Quantum energy of scalar vibrations on the hexagonal close-packed lattice with two types of bond at T = 1/4

The infinite hexagonal close-packed lattice has sites A and B in each cell (r₁,r₂,r₃). With a bare letter meaning cell 0, the bonds of type 1 are the translates of A–B, A–B(1,0,0), A–B(0,1,0), A–B(0,0,−1), A–B(1,0,−1) and A–B(0,1,−1); those of type 2 are the translates of A–A(1,0,0), A–A(0,1,0), A–A(1,−1,0), B–B(1,0,0), B–B(0,1,0) and B–B(1,−1,0). Each site has one displacement u, with mass 1. Bonds have energy ½κ(u − u′)², with κ = 1 on type 1 and 2 on type 2. With ħ and Boltzmann's constant 1, bound W, the excess of the quantum over the classical mean energy per mode.

Bounds are rounded outwards (lower ones down, upper ones up), and the gaps between them come from the printed numbers.

W is the mean of g = T(y coth y − 1), y = 2√x, over the eigenvalues x = ω² of D, the matrix of force constants. As a sum of 2Tx/(x + ν²) over Matsubara frequencies ν, g(x) has derivatives of alternating sign. The largest absolute row sum of D is 36, so x ≤ 36.

Summing the squares in a row of Dᵏ gives the diagonal of D²ᵏ.
D²: 18² + 6×2² + 6×1² = 354; D⁴: 354² + 6×62² + 6×28² + 12×8² + 18×4² + 2×3² + 12×1² = 154170; D⁶: 7284² + 6×1584² + 6×675² + 6×360² + 6×354² + 6×156² + 12×153² + 2×126² + 12×36² + 30×24² + 24×12² + 6×8² + 12×6² + 6×5² + 6×2² + 12×1² = 72870204.

For k = 0, 1, …, the moments mₖ = ⟨xᵏ⟩ begin 1, 18, 354, 7284, 154170, 3327588, 72870204, 1613786472. The means of (36 − x)xᵏ begin 18, 294, 5460, 108054, 2222532, 46922964.

A Gauss, Radau or Lobatto rule replaces the spectrum by a few weighted nodes with the same moments up to order K, fixing none, one or both ends of x's range as nodes. The others are the roots of a polynomial that is orthogonal under the weight which vanishes at those ends. The rule integrates a Hermite interpolant of g, whose remainder has one sign, so rules with a node at 0 give lower bounds and the others upper bounds.
K = 1: Lobatto gives (1/2) g(0) + (1/2) g(36), so W ≥ 1.375.
   Gauss gives g(18), so W ≤ 1.872.
K = 2: Radau gives (5/59) g(0) + (54/59) g(59/3), so W ≥ 1.800.
   Radau gives (54/59) g(49/3) + (5/59) g(36) ≈ 1.621 + 0.233, so W ≤ 1.854.
K = 3: Lobatto gives (47/780) g(0) + 0.9083 g(130/7) + (23/732) g(36) ≈ 0 + 1.730 + 0.086, so W ≥ 1.816.
   Gauss, from the roots of 5x² − 152x + 966, gives 0.2724 g((76 − √946)/5) + 0.7276 g((76 + √946)/5) ≈ 0.342 + 1.499, so W ≤ 1.841.
K = 4: Radau, from the roots of 161x² − 5459x + 42209, gives 0.02229 g(0) + 0.34711 g(11.928) + 0.63060 g(21.978) ≈ 0 + 0.5126 + 1.3205, so W ≥ 1.8331.
   Radau, from the roots of 329x² − 9437x + 54341, gives 0.2207 g(7.976) + 0.7726 g(20.71) + 0.006674 g(36) ≈ 0.2565 + 1.5648 + 0.0184, so W ≤ 1.8397.
K = 5: Lobatto, from the roots of 54341x² − 1762488x + 12759939, gives 0.01787 g(0) + 0.298837 g(10.9088) + 0.68107 g(21.525) + 0.002221 g(36) ≈ 0 + 0.41880 + 1.40965 + 0.00611, so W ≥ 1.8345.
   Gauss, from the roots of 941x³ − 40074x² + 494997x − 1577994, gives 0.092878 g(4.9235) + 0.39213 g(15.086) + 0.514994 g(22.5770) ≈ 0.0799 + 0.6635 + 1.0948, so W ≤ 1.8382.
K = 6: Radau, from the roots of 262999x³ − 12360247x² + 177678442x − 745149175, gives 0.009099 g(0) + 0.14014 g(7.4159) + 0.405462 g(16.6894) + 0.44530 g(22.892) ≈ 0 + 0.15579 + 0.72684 + 0.95396, so W ≥ 1.8365.
   Radau, from the roots of 1368215x³ − 55897181x² + 651732218x − 1902875969, gives 0.077606 g(4.4037) + 0.3573 g(14.18) + 0.564616 g(22.2670) + 0.0005235 g(36) ≈ 0.06206 + 0.58341 + 1.19100 + 0.00144, so W ≤ 1.8380.

Gaps are relative to the last row's midpoint, W ≈ 1.84, and some odd K are skipped.
K | W ≥ | W ≤ | gap/W
6 | 1.8365 | 1.8380 | 0.082%
7 | 1.83682 | 1.83760 | 0.042%
8 | 1.83722 | 1.83755 | 0.018%
10 | 1.837367 | 1.837452 | 0.0046%
12 | 1.837401 | 1.837425 | 0.0013%
14 | 1.8374107 | 1.8374172 | 0.00035%
16 | 1.8374131 | 1.8374150 | 0.00010%
These rules and 16 exact moments took 0.1 s. The Wigner–Kirkwood series begins 6 − 472/15 + 77696/315 − 73088/35 ≈ −1867, with growing terms. Over a range of T, K = 8 gives:
T | W ≥ | W ≤
1 | 1.166519 | 1.166520
1/2 | 1.591200 | 1.591216
1/4 | 1.83722 | 1.83755
1/8 | 1.96164 | 1.96247
1/16 | 2.0238 | 2.0250

Taking diagonal elements on B alone, with moments 1, 18, 354, 7284, 154170, 3327588, …, bounds its kinetic energy per coordinate: 1.04370658 ≤ ⟨p²/2m⟩ ≤ 1.04370748, where classically it is 1/8.